Exactly solvable pieces for the SU(6) Heisenberg model on the square-kagome lattice with the short diagonals of its octagons, J = (1, 1/3, 1, 1)

SU(6) spins, each with six colours, sit on the infinite square-kagome lattice with the short diagonals of its octagons. Its 2D cell has six sites (A1, A2, B1 to B4), and B2(1,0) is B2 shifted by (1,0) cells. Each cell's 20 bonds form four symmetry classes:
class 1, J₁ = 1: A1–B1, A1–B2, A1–B3, A1–B4, A2–B1, A2–B2(1,0), A2–B3(1,−1), A2–B4(0,−1) (making a connected net)
class 2, J₂ = 1/3: B1–B2, B1–B4(0,−1), B2–B3(0,−1), B3–B4 (making squares)
class 3, J₃ = 1: A1–A2, A1–A2(−1,0), A1–A2(0,1), A1–A2(−1,1) (short diagonals, making a connected net)
class 4, J₄ = 1: B1–B2(1,0), B1–B4, B2–B3, B3–B4(−1,0) (short diagonals, making squares)
H = Σ J Pᵢⱼ counts each bond once, and Pᵢⱼ swaps two sites' colours. Bound the ground-state energy per site, e.

Decimal bounds are rounded outwards (lower ones down, upper ones up). Gaps and percentages come from the printed numbers.

Let pₖ be the mean of ⟨P⟩ over class k. The classes have 4/3, 2/3, 2/3 and 2/3 bonds per site, so e = (4/3)p₁ + (2/9)p₂ + (2/3)p₃ + (2/3)p₄. An operator inequality on a small piece, averaged over its symmetry copies, constrains p₁, p₂, p₃ and p₄ in any state. Minimizing e under such constraints gives a lower bound. A piece's sites are numbered as listed. The sum C of all swaps within a set equals Σ (column − row) over the boxes of its Young diagram, which has at most six rows, and subsets' diagrams combine by the Littlewood–Richardson rule. Diagrams are given by row lengths, in the order of the C terms.

Single bonds allow −1 ≤ p₁, p₂, p₃, p₄ ≤ 1, so e ≥ −26/9, with the optimum p = (−1, −1, −1, −1).

Stars.
(a) On the six-arm star {B1, A1, A2, B2, B4, B2(1,0), B4(0,−1)}, P₁₂+P₁₃+P₁₄+P₁₅+P₁₆+P₁₇ = C(1…7) − C(2…7) has minimum −5, at [2,1⁵] [2,1⁴] (C = −14, −9), and next −4, for example at [2,2,1³] [2,2,1,1] (C = −9, −5). Its bonds 1–2, 1–3 (class 1), 1–4, 1–7 (class 2) and 1–5, 1–6 (class 4) give 2p₁ + 2p₂ + 2p₄ ≥ −5, which the last optimum's −6 violates.
(b) On the eight-arm star {A1, A2, B1, B2, B3, B4, A2(−1,0), A2(0,1), A2(−1,1)}, P₁₂+P₁₃+P₁₄+P₁₅+P₁₆+P₁₇+P₁₈+P₁₉ = C(1…9) − C(2…9) has minimum −5, at [2³,1³] [2³,1,1] (C = −15, −10), [3,2,1⁴] [3,2,1³] (C = −12, −7) and [4,1⁵] [4,1⁴] (C = −9, −4), and next −4. Its bonds 1–3, 1–4, 1–5, 1–6 (class 1) and 1–2, 1–7, 1–8, 1–9 (class 3) give 4p₁ + 4p₃ ≥ −5, which the last optimum's −8 violates.
By p₁ ≥ −1, p₄ ≥ −1, (a) and (b), e = (4/9)p₁ + (4/9)p₄ + (1/9)(2p₁ + 2p₂ + 2p₄) + (1/6)(4p₁ + 4p₃) ≥ −4/9 − 4/9 − 5/9 − 5/6 = −41/18, now at p = (−1, −1/2, −1/4, −1).

Simplices gain nothing, as p = (−1, −1/2, −1/4, −1) still satisfies all 3 inequalities kept for these pieces, which aren't listed here.

Complete multipartite pieces gain nothing, as p = (−1, −1/2, −1/4, −1) still satisfies all 9 inequalities kept for these pieces, which aren't listed here.

Pieces with weighted inner bonds.
(c) On the triangle {B1, A1, A2}, 2(P₁₂+P₁₃) − P₂₃ = 2C(1…3) − 3C(2,3) has minimum −3, at [1³] [1,1] (C = −3, −1) and [2,1] [2] (C = 0, 1), and next 3, for example at [2,1] [1,1] (C = 0, −1). Its bonds 1–2, 1–3 (class 1) and 2–3 (class 3), counted with their weights, give 4p₁ − p₃ ≥ −3, which the last optimum's −15/4 violates.
By p₄ ≥ −1, (a), (b) and (c), e = (4/9)p₄ + (1/9)(2p₁ + 2p₂ + 2p₄) + (17/90)(4p₁ + 4p₃) + (4/45)(4p₁ − p₃) ≥ −4/9 − 5/9 − 17/18 − 4/15 = −199/90, now at p = (−17/20, −13/20, −2/5, −1).

Trial states give upper bounds.
A group of n sites, antisymmetrized in n colours, has P = −1 inside. Between groups of n and m sites with s colours in common, ⟨P⟩ = s/(nm).
Colour {A1, B2, B3, A2(−1,0), B1(−1,0)} with 1,2,3,4,5, {B4, A2(0,1), B1(0,1)} with 1,2,6, {A1(0,1), B2(0,1), B3(0,1), B4(−1,1), A2(−1,2)} with 2,3,4,5,6 and {A1(0,2), B1(0,2), B2(0,2), B3(0,2), B4(0,2)} with 1,2,3,4,6, and repeat by (1,0) and (0,3). Then p₁ = (14 × (−1) + 4 × 2/15 + 4 × 4/25 + 2 × 1/5)/24 = −233/450, p₂ = (3 × (−1) + 2 × 2/15 + 5 × 4/25 + 2 × 1/5)/12 = −23/180, p₃ = (2 × (−1) + 4 × 2/15 + 4 × 4/25 + 2 × 1/5)/12 = −8/225 and p₄ = (6 × (−1) + 4 × 2/15 + 2 × 1/5)/12 = −19/45, so e ≤ −4147/4050 < −1.0239.
Colour {A1, A2, B1, B4, B2(1,0), B3(1,0)} with 1,2,3,4,5,6, and repeat in every cell. Then p₁ = (4 × (−1) + 4 × 1/6)/8 = −5/12, p₂ = 1/6, p₃ = (−1 + 3 × 1/6)/4 = −1/8 and p₄ = −1, so e ≤ −137/108 < −1.2685.
Random colours have e = 13/27, and the second state gains 7/4 on that.

Each row keeps the pieces above it, except in the last column. Gaps run from the exact fractions above to the −137/108 of the second state, relative to that gain.
pieces added | inequalities kept for these pieces (the strongest for each left side) | e ≥ | gap | e ≥ from these and single bonds
single bonds | 8 | −2.8889 | 93% | −2.8889
stars | 22 | −2.2778 | 58% | −2.2778
simplices | 3 | −2.2778 | 58% | −2.8889
complete multipartite pieces | 9 | −2.2778 | 58% | −2.8889
pieces with weighted inner bonds | 131 | −2.2112 | 54% | −2.8889
Of the inequalities kept in all rows together, 162 aren't printed above, as no bound in the table needs them.

So −2.2112 ≤ e ≤ −1.2685. The second state leaves slack 0 in p₄ ≥ −1, 5/2 in (a), 17/6 in (b) and 35/24 in (c). Multiplied by 4/9, 1/9, 17/90 and 4/45, that is 0%, 29%, 57% and 14% of the gap of 509/540. With e ≤ −137/108, the inequalities above force −0.850 ≤ p₁ ≤ 0.216; p₃ ≤ 0.599; p₄ ≤ 0.531.

Varying J₂ alone needs no new inequality. The bound is then a broken line:
J₂ | optimal p | e ≥
0 to 1 | (−17/20, −13/20, −2/5, −1) | −31/15 − (13/30)J₂
1 to 2 | (−1/2, −1, −3/4, −1) | −11/6 − (2/3)J₂